Weighted cluster bounds for the ionic Hubbard model on the rectangular lattice at n = 1/3

Spin-½ electrons move on an infinite two-dimensional lattice with sites A and B in each cell. Each cell's bonds, with the far end's cell offset in brackets, are of two types:
  α (chains): A–B, B–A(1,1), with t = 1
  β (between chains): B–A(1,0), B–A(0,1), with t = 0.8
Each site has four bonds.

  H = −Σ_bonds t T_ij + Σ_sites [U d_i + ε n_i],

with T_ij = Σ_σ (c†_iσ c_jσ + h.c.), n_i = n_i↑ + n_i↓ and d_i = n_i↑ n_i↓. Here U = 2; ε = −3 on A; ε = 3 on B. There are n = 1/3 electrons per site, or 2/3 per cell, and e is the ground-state energy per site. How well do clusters of 2 to 8 sites, and stars, bound e from below?

Bounds are rounded outwards (lower ones down, upper ones up), and levels are rounded down unless marked “about”. Unless stated otherwise, gaps and percentages come from the printed numbers.

Single bonds. Sharing each site's terms equally among its bonds writes H − μ Σ n_i, with μ = −4.4, as a sum of two-site operators h.
  α, 2 per cell (1 = A, 2 = B): h = −T_12 + 0.5(d_1 + d_2) + 0.35 n_1 + 1.85 n_2. Its covalent and two ionic singlets form [[2.2, −√2, −√2], [−√2, 1.2, 0], [−√2, 0, 4.2]]. With N = 0 to 4 electrons the lowest levels are 0, −0.15, 0.0225, 2.55 and 5.4.
  β, 2 per cell (1 = B, 2 = A): h = −0.8 T_12 + 0.5(d_1 + d_2) + 1.85 n_1 + 0.35 n_2. Its covalent and two ionic singlets form [[2.2, −0.8√2, −0.8√2], [−0.8√2, 4.2, 0], [−0.8√2, 0, 1.2]]. The levels are 0, 1.1 − 0.05√481 ≥ 0.0034, 0.3540, 3.8 − 0.05√481 ≥ 2.7034 and 5.4.
A cell has ⟨Σ n_i⟩ = 2/3, so e ≥ [2 × (−0.15) + 2 × (0) − 4.4 × 2/3]/2 ≥ −1.6167.

Stars. Give each site its own terms, with μ = −3, and half of each of its bonds. Its neighbours then enter through a single orbital 2, with hopping ½√(Σt²).
  A: Σt² = 2 × 1² + 2 × 0.8², so h = −√0.82 T_12 + 2 d_1, with lowest levels 0, −0.1√82 ≥ −0.9056, −1.5336, 1 − 0.1√182 ≥ −0.3491 and 2 for N = 0 to 4.
  B: Σt² = 2 × 1² + 2 × 0.8², so h = −√0.82 T_12 + 2 d_1 + 6 n_1, with lowest levels 0, 3 − 0.1√982 ≥ −0.1337, −0.2666, 10 − 2.9√2 ≥ 5.8987 and 14 for N = 0 to 4.
So e ≥ [−1.5336 − 0.2666 − 3 × 2/3]/2 = −1.9001.

Upper bounds come from trial states. Uncorrelated sites, filled at random so as to minimize just the on-site terms, have energy −1. A Hartree–Fock state in a doubled cell (local spins up to 0.17, hardly any net spin) gives e ≤ −1.2797. Separate strips holding 7/8 of the bonds, in matrix-product states of bond dimension 120, give e ≤ −1.2741. A gap is the distance from a lower bound to −1.2797, relative to the energy −1 + 1.2797 = 0.2797 gained over the uncorrelated sites.

Anderson's clusters. Averaging a ground state over the lattice's symmetries keeps its energy and gives equivalent terms equal means. So if a cluster operator h has the same total coefficient, for each type of term, as one cell of H − μ Σ n_i, then 2e − (2/3)μ = ⟨h⟩, which is at least the lowest level λ of h over all sectors of particle number and Sᶻ. Each bound has its own best μ, and a cluster's means refer to a mixture of the lowest states of h with the right density. The table gives the lower bound on e when each total is shared equally, and when the shares are optimized. Sites are named by position, so B10 is site B of cell (1,0).
row | sites | shape | bonds | largest sector | equal weights | optimized | gap | seconds
(a) | A00 B00 A01 | path | 1α 1β | 9 | −1.5335 | −1.5291 | 89% | <0.1
(b) | B00 A01 B01 A11 | 4-ring | 2α 2β | 36 | −1.5190 | −1.5190 | 86% | <0.1
(c) | A00 B00 A01 A11 | star | 2α 1β | 36 | −1.5238 | −1.5090 | 82% | <0.1
(d) | A00 B00 A01 B01 A11 | 4-ring, one dangling site | 3α 2β | 100 | −1.5457 | −1.5082 | 82% | 0.2
(e) | A00 B00 A01 A10 A11 | star | 2α 2β | 100 | −1.4527 | −1.4517 | 61% | 0.1
(f) | B00 A01 B01 A11 B11 A12 | two 4-rings | 4α 3β | 400 | −1.5335 | −1.5080 | 82% | 0.5
(g) | A00 B00 A01 B01 A10 A11 | 4-ring, two dangling sites | 3α 3β | 400 | −1.4961 | −1.4337 | 55% | 0.6
(h) | A00 B00 A01 B01 A11 B11 A12 | two 4-rings, one dangling site | 5α 3β | 1225 | −1.4878 | −1.4606 | 65% | 2
(i) | A00 B00 A01 B01 A10 B10 A11 | two 4-rings, one dangling site | 4α 4β | 1225 | −1.4833 | −1.4167 | 49% | 1
(j) | B00 A01 B01 A11 B11 A12 B12 A22 | three 4-rings | 6α 4β | 4900 | −1.4711 | −1.4534 | 62% | 8
(k) | A00 B00 A01 B01 A10 B10 A11 B11 | two 4-rings, two dangling sites | 5α 4β | 4900 | −1.5106 | −1.4036 | 44% | 9
With equal weights (d), (f), (g), (h), (i), (j) and (k) each lose to some smaller cluster. Optimized, (e) with 5 sites beats every equal-weight row. At equal size, optimized (c) beats (b), (e) beats (d), (g) beats (f) and (k) beats (j) despite having fewer bonds.

Number the sites as listed, from 1. Row (a) has bonds α 12, β 23. Its optimized weights, at μ = −4.12, round to
  h = −2 T_12 − 1.6 T_23 + 1.01 d_1 + 0.99 d_3 + 2 d_2 + 0.66 n_1 + 0.46 n_3 + 7.12 n_2.
With 0, 1, 2, … electrons the lowest levels are about 0.00, −0.312, −0.310, 0.78, 2.27, 10.57, 20.48. The proved minimum gives e ≥ [−0.3120 − 4.12 × 2/3]/2 ≥ −1.5294. A separate certificate, not shown, has less rounded coefficients, and its own minimum over all particle numbers gives −1.5291.

Row (e) has bonds α 12 25, β 23 24. Its optimized weights, at μ = −2.81, round to
  h = −2(T_12 + T_25)/2 − 1.6(T_23 + T_24)/2 + 1.2(d_1 + d_5)/2 + 0.8(d_3 + d_4)/2 + 2 d_2 − 0.08(n_1 + n_5)/2 − 0.11(n_3 + n_4)/2 + 5.81 n_2.
The levels are about 0.00, −0.56, −1.030, −1.029, −0.997, −0.80, −0.46, −0.03, 0.52, 7.01, 15.24. The proved minimum gives e ≥ [−1.0302 − 2.81 × 2/3]/2 ≥ −1.4518. A separate certificate with less rounded coefficients gives −1.4517.

Row (g) has bonds α 12 26 34, β 23 25 46. Its optimized weights, at μ = −2.97, round to
  h = −0.91 T_12 − 0.99 T_26 − 0.1 T_34 − 0.72 T_23 − 0.74 T_25 − 0.14 T_46 + 0.54 d_1 + 0.44 d_3 + 0.35 d_5 + 0.67 d_6 + 1.99 d_2 + 0.01 d_4 − 0.02 n_1 − 0.02 n_3 − 0.02 n_5 + 0.03 n_6 + 5.75 n_2 + 0.22 n_4.
The levels are about 0.00, −0.49, −0.887, −0.887, −0.867, −0.68, −0.47, −0.13, 0.26, 0.74, 1.40, 7.76, 15.88. The proved minimum gives e ≥ [−0.8875 − 2.97 × 2/3]/2 ≥ −1.4338. A separate certificate with less rounded coefficients gives −1.4337.

Row (i) has bonds α 12 27 34 56, β 23 25 47 67. In its certificate, at μ = −2.98, h is the sum over rows of the coefficient times the average of the operators.
operators | equal share | mean at equal shares (uncertified) | optimized coefficient, rounded
T_ij on α bonds, total −2:
  T_12 | 1/4 | 0.47 | −0.92
  T_27 | 1/4 | 0.72 | −0.94
  T_34, T_56 | 1/2 | 0.42 | −0.14
T_ij on β bonds, total −1.6:
  T_23, T_25 | 1/2 | 0.54 | −1.33
  T_47, T_67 | 1/2 | 0.40 | −0.27
d_i on A, total 2:
  d_1 | 1/4 | 0.01 | 0.57
  d_3, d_5 | 1/2 | 0.03 | 0.67
  d_7 | 1/4 | 0.06 | 0.76
d_i on B, total 2:
  d_2 | 1/3 | 0.01 | 1.86
  d_4, d_6 | 2/3 | 0.001 | 0.14
n_i on A, total −0.02:
  n_1 | 1/4 | 0.27 | −0.04
  n_3, n_5 | 1/2 | 0.63 | −0.01
  n_7 | 1/4 | 0.66 | 0.03
n_i on B, total 5.98:
  n_2 | 1/3 | 0.21 | 5.68
  n_4, n_6 | 2/3 | 0.08 | 0.3
The levels are about 0.00, −0.47, −0.847, −0.846, −0.847, −0.76, −0.64, −0.44, −0.17, 0.18, 0.54, 1.02, 1.77, 8.02, 15.92. The proved minimum gives e ≥ [−0.8475 − 2.98 × 2/3]/2 ≥ −1.4171. A separate certificate with less rounded coefficients gives −1.4167. Equal weights let ⟨n_7⟩ exceed ⟨n_1⟩ by 0.39, and the optimum brings both to about 0.55.

Reweighting (i) gains 0.0666, or 33% of its gap at equal weights. By the unrounded bounds of separate runs, reweighting only n_i gives 59% of that gain, only T_ij gives 48% and only d_i gives 22%. Reweighting all but n_i gives 52%, all but T_ij gives 64% and all but d_i gives 97%.

The gap 0.1370 of (i) splits among the terms of H by the difference of their uncertified means:
term | coefficient per site | mean in the bound | in the best trial state | part of the gap
T_ij on α bonds | −1 | 0.4880 | 0.3499 | 0.138
T_ij on β bonds | −0.8 | 0.3864 | 0.3118 | 0.060
d_i on A | 1 | 0.0304 | 0.0544 | 0.024
d_i on B | 1 | 0.0027 | 0.0019 | −0.001
n_i on A | −1.5 | 0.5509 | 0.5789 | −0.042
n_i on B | 1.5 | 0.1158 | 0.0877 | −0.042

Result: −1.4036 ≤ e ≤ −1.2797, a gap of 44%. The lower bound comes from row (k), by a separate certificate that is not shown.